Completing the square for an oscillator with a non-polynomial term on the line

(a) A particle on the line has H = −d²/dx² + V with V = x²/4 − 2/(1 + x²) (ħ²/2m = 1). E₀ is its lowest energy. Bound E₀ from below by factorizing H, and from above by a trial state.
(b) As in (a), with V = 9x² − 2/(1 + x²).

Bounds are rounded outwards (lower ones down, upper ones up). Gaps, and the percentages by which bounds miss, come from the rounded numbers as printed.

(a) The ground state has no node, so work among even states. Put y = 1/(1 + x²) ∈ (0, 1], so that y′ = −2xy², x² = 1/y − 1 and V = 1/(4y) − 1/4 − 2y.

For real W(x), integrating ‖ψ′ + Wψ‖² by parts gives H = A†A + U, with A = d/dx + W and U = V + W′ − W². As A†A ≥ 0, E₀ ≥ inf U, and a number lies under U if the difference can be written with no negative term.

With W = axy, U = 1/(4y) − 1/4 − (a² + a + 2)y + (a² + 2a)y², and inf U is largest near a = 0.986. For W = xy,
  W′ = 2y² − y and W² = y − y²
  U = 1/(4y) − 1/4 − 4y + 3y²
  y(U + 5/4) = 1/4 + y − 4y² + 3y³ = (y − 3/4)²(7/16 + 3y) + (1/16)(y − 1/4)² ≥ 0
so E₀ ≥ −5/4 = −1.25.

With W = x(a + by), U = (1/4 − a²)/y + a² − 2ab + a − 1/4 + (2ab − b² − b − 2)y + (b² + 2b)y², and inf U is largest near a = 0.500 and b = 0.584. For W = x(1/2 + 5y/8),
  W′ = 1/2 − 5y/8 + 5y²/4 and W² = 1/(4y) + 3/8 − 15y/64 − 25y²/64
  U = −1/8 − 153y/64 + 105y²/64
  U + 1 = 7/8 − 153y/64 + 105y²/64 = (105/64)(y − 51/70)² + 37/8960 ≥ 0
so E₀ ≥ −1.

With W = x(a + by + ky²), U = (1/4 − a²)/y + a² − 2ab + a − 1/4 + (2ab − 2ak − b² − b − 2)y + (2ak + b² − 2bk + 2b − 3k)y² + (2bk − k² + 4k)y³ + k²y⁴, and inf U is largest near a = 0.500, b = 0.877 and k = −0.302. For W = x(1/2 + 7y/8 − 3y²/10),
  W′ = 1/2 − 7y/8 + 53y²/20 − 6y³/5 and W² = 1/(4y) + 5/8 − 131y/320 − 317y²/320 + 123y³/200 − 9y⁴/100
  U = −3/8 − 789y/320 + 233y²/64 − 363y³/200 + 9y⁴/100
  U + 37/40 = (1 − y)[(y − 1/2)²(33479/124800 − 9y/100) + (170569/124800)(y − 491/826)²] ≥ 0
so E₀ ≥ −37/40 = −0.925.

Upper bound. The mean energy of any trial state is at least E₀. The state ψ = y^a has ⟨yⁿ⁺¹⟩/⟨yⁿ⟩ = (4a + 2n − 1)/(2(2a + n)), and kinetic energy a(4a − 1)/(2(2a + 1)). So ⟨H⟩ = a(4a − 1)/(2(2a + 1)) + (2a − 1)/(2(4a − 3)) − 1/4 − (4a − 1)/(2a), which has a minimum near a = 1.12, and a = 1 gives E₀ ≤ 1/2 + 1/2 − 1/4 − 3/2 = −3/4 = −0.75.

A more flexible state does better. Take ψ = (1 − y/2)φ with φ = y^(3/2), so that ψ′/φ = x(5y²/2 − 3y). Averaging over the normalized φ², ⟨yⁿ⁺¹⟩/⟨yⁿ⟩ = (2n + 5)/(2(n + 3)), so ⟨1/y⟩ = 4/3, ⟨y⟩ = 5/6, ⟨y²⟩ = 35/48, ⟨y³⟩ = 21/32 and ⟨y⁴⟩ = 77/128. Then
  norm = ⟨1 − y + y²/4⟩ = 1 − 5/6 + 35/192 = 67/192
  kinetic = ⟨9y − 24y² + 85y³/4 − 25y⁴/4⟩ = 15/2 − 35/2 + 1785/128 − 1925/512 = 95/512
  potential = ⟨1/(4y) − 1/2 − 27y/16 + 31y²/16 − y³/2⟩ = 1/3 − 1/2 − 45/32 + 1085/768 − 21/64 = −125/256
and E₀ ≤ (95/512 − 125/256)/(67/192) = −465/536 < −0.867.

So −0.925 ≤ E₀ ≤ −0.867, a gap of 5.3% of the zero-point energy (1.10). Numerically (uncertified) E₀ ≈ −0.9049. On the same scale the lower bounds −1.250, −1.000 and −0.925 miss it by 31%, 8.6% and 1.8%, and the upper bounds −0.750 and −0.867 by 14% and 3.4%. In the numerical state, and for the last W, ⟨A†A⟩ makes up 2% of E₀ + 37/40 and ⟨U + 37/40⟩ the other 98%.

(b) Put y = 1/(1 + x²) ∈ (0, 1], so that y′ = −2xy², x² = 1/y − 1 and V = 9/y − 9 − 2y.

With W = ax, U = (9 − a²)/y + a² + a − 9 − 2y, and inf U is largest near a = 3.00. For W = 3x,
  W′ = 3 and W² = 9/y − 9
  U = 3 − 2y
  U − 1 = 2 − 2y = 2(1 − y) ≥ 0
so E₀ ≥ 1.

Upper bound. The state ψ = y^a has ⟨yⁿ⁺¹⟩/⟨yⁿ⟩ = (4a + 2n − 1)/(2(2a + n)), and kinetic energy a(4a − 1)/(2(2a + 1)). So ⟨H⟩ = a(4a − 1)/(2(2a + 1)) + 18(2a − 1)/(4a − 3) − 9 − (4a − 1)/(2a), which has a minimum near a = 2.36, and a = 5/2 gives E₀ ≤ 15/8 + 72/7 − 9 − 9/5 = 381/280 < 1.361.

A more flexible state does better. Take ψ = (1 − 2y/3)φ with φ = y^(13/4), so that ψ′/φ = x(17y²/3 − 13y/2). Averaging over the normalized φ², ⟨yⁿ⁺¹⟩/⟨yⁿ⟩ = 2(n + 6)/(2n + 13), so ⟨1/y⟩ = 11/10, ⟨y⟩ = 12/13, ⟨y²⟩ = 56/65, ⟨y³⟩ = 896/1105 and ⟨y⁴⟩ = 16128/20995. Then
  norm = ⟨1 − 4y/3 + 4y²/9⟩ = 1 − 16/13 + 224/585 = 89/585
  kinetic = ⟨169y/4 − 1391y²/12 + 952y³/9 − 289y⁴/9⟩ = 39 − 1498/15 + 50176/585 − 30464/1235 = 527/2223
  potential = ⟨9/y − 21 + 14y − 4y²/3 − 8y³/9⟩ = 99/10 − 21 + 168/13 − 224/195 − 7168/9945 = −71/1530
and E₀ ≤ (527/2223 − 71/1530)/(89/585) = 72053/57494 < 1.254.

So 1.000 ≤ E₀ ≤ 1.254, a gap of 7.9% of the zero-point energy (3.23). Numerically (uncertified) E₀ ≈ 1.2306. On the same scale the lower bound misses it by 7.1%, and the upper bounds 1.361 and 1.254 by 4.0% and 0.72%. In the numerical state, ⟨A†A⟩ makes up 2% of E₀ − 1 and ⟨U − 1⟩ the other 98%.